Density-matrix conditions for the cation of 1,3,5-triazine in the Pariser–Parr–Pople model

The neutral parent is C₃H₃N₃, with the SMILES c1ncncn1. Its six heavy atoms, numbered in that order, have one π orbital each, and the six bonds are 1–2–3–4–5–6 and 1–6. The Hamiltonian is H = −t Σ hᵢⱼ + Σ εᵢnᵢ + U Σ nᵢ↑nᵢ↓ + Σ Vᵢⱼ(nᵢ − 1)(nⱼ − 1), where hᵢⱼ = Σσ (c†ᵢσ cⱼσ + h.c.) hops along a bond. Here t = 2.4 eV and U = 8 eV. The site energy εᵢ is −2 eV on nitrogens 2, 4 and 6, and 0 elsewhere. The geometry is idealized as flat, with bonds of 1.4 Å and regular rings. The last sum has each pair of atoms once. At r Å apart, Vᵢⱼ is the screened form U/(2√(1 + 0.6117r²)) rounded to 0.01 eV, which at the shortest distances gives 2.70 eV at 1.40 Å, 1.87 eV at 2.42 Å and 1.66 eV at 2.80 Å.

We bound E₀, the lowest energy of this finite lattice model with five π electrons and any spin, by minimizing ⟨H⟩ under conditions that every two-electron density matrix obeys. The dual solutions are verified in interval arithmetic.

Bounds are rounded outwards (lower ones down, upper ones up). Gaps, gains and their percentages come from the printed numbers.

The Hückel levels are −5.903, −3.600 (twice), 1.600 (twice) and 3.903 eV, so five free electrons leave an open shell, with three in the two orbitals at −3.600 eV. The best determinant found gives E₀ ≤ −17.226 eV and a Lanczos vector of spin 1/2 over 300 determinants gives E₀ ≤ −18.076 eV, a correlation energy of 0.850 eV.

Averaged over spin rotations and the six permutations of the atoms that preserve H, the one- and two-electron density matrices have 80 distinct entries, which fix ⟨H⟩ and are tied by ⟨Σnᵢ⟩ = 5 and ⟨c†c(Σnᵢ − 5)⟩ = 0. Condition D asks for ⟨A†A⟩ ≥ 0 for every combination A of products cc, which gives blocks of 21 singlet and 15 triplet pairs. Alone, it lets all 10 electron pairs take the ground state of two electrons with the one-body terms divided by 4, after the products of charges are expanded. That energy is at least −6.1791 eV for a singlet and −5.8878 eV for a triplet, so E₀ ≥ 32.4 + 10×(−6.1791) = −29.3910 eV. This puts 3.84 electrons in one orbital.

Q does the same for c†c†, and G for c†c less a constant, with 36 charge and 36 spin operators. T1 and T2 ask for ⟨A†A + AA†⟩ ≥ 0 with A made of ccc or of c†cc, in which three-electron terms cancel; T2 has 216 spin-½ and 90 spin-3/2 operators. Symmetry splits the blocks further.

conditions | largest block | seconds | E₀ ≥ | gap/correlation energy
DQ | 13 | 0.1 | −19.480 | 165%
DG | 20 | 0.2 | −18.783 | 83%
DQG | 20 | 0.2 | −18.493 | 49%
DQG + T1 | 36 | 0.4 | −18.324 | 29%
DQG + T2 terms within a bond | 22 | 0.3 | −18.493 | 49%
DQG + T2 terms on any two atoms | 52 | 0.4 | −18.484 | 48%
DQG + T1 + T2 | 112 | 1.7 | −18.222 | 17%
DQG at Sᶻ = ½, without the spin average | 39 | 0.9 | −18.366 | 34%

The optima found violate the missing conditions by these lowest eigenvalues, for A with a unit vector of coefficients over distinct products of spin orbitals.

optimum | Q (singlet, triplet) | G (charge, spin) | T1 (spin ½, 3/2) | T2 (spin ½, 3/2)
D | −1.2, −1.2 | −2.0, −5.8 | −1.5, −1.5 | −5.8, −5.8
DQ | imposed | −0.15, −0.11 | −0.091, −0.039 | −0.20, −0.13
DG | −0.20, ≥ 0 | imposed | −0.22, −0.0095 | −0.21, −0.022
DQG | imposed | imposed | −0.034, −0.010 | −0.023, −0.022
DQG + T1 | imposed | imposed | imposed | −0.0087, −0.011

A most violated T2 operator at the DQG optimum has 2%, 45% and 53% of its weight on one, two and three atoms. Of the 0.271 eV that T1 and T2 gain together, T1 alone brings 62% and T2 within bonds 0%. Taking one block out of DQG lowers its unrounded bound (in eV) by 0.463 for G's charge block, 0.351 for D's singlets, 0.322 for G's spin block, 0.290 for Q's singlets and 0.122 for D's triplets, and by under 0.001 for Q's triplets. Some of the uncertified optimal moments compare with the symmetry-averaged trial state's as follows.

moment | DQ | DQG | all five | trial state
⟨n₁⟩ | 0.706 | 0.694 | 0.682 | 0.677
⟨n₂⟩ | 0.960 | 0.973 | 0.984 | 0.990
⟨n₁↑n₁↓⟩ | 0.031 | 0.044 | 0.055 | 0.062
⟨n₂↑n₂↓⟩ | 0.099 | 0.139 | 0.154 | 0.162
⟨h₁₂⟩ | 1.064 | 1.069 | 1.077 | 1.082
⟨S₁·S₂⟩ | −0.267 | −0.193 | −0.176 | −0.170
natural occupation 2 | 1.438 | 1.433 | 1.449 | 1.458
natural occupation 3 | 1.438 | 1.433 | 1.449 | 1.458
natural occupation 4 | 0.083 | 0.071 | 0.056 | 0.049

As the electron number N varies, the first three rungs give these lower bounds.

N | best determinant | trial spin | E₀ ≤ | DQ | DG | DQG | last gap/correlation energy
4 | −14.218 | 1 | −14.789 | −15.603 | −15.129 | −15.024 | 41%
5 | −17.226 | 1/2 | −18.076 | −19.480 | −18.783 | −18.493 | 49%
6 | −17.696 | 0 | −18.789 | −20.023 | −19.036 | −18.959 | 16%
7 | −11.226 | 1/2 | −12.076 | −13.480 | −13.100 | −12.493 | 49%
8 | −2.218 | 1 | −2.789 | −3.603 | −3.841 | −3.024 | 41%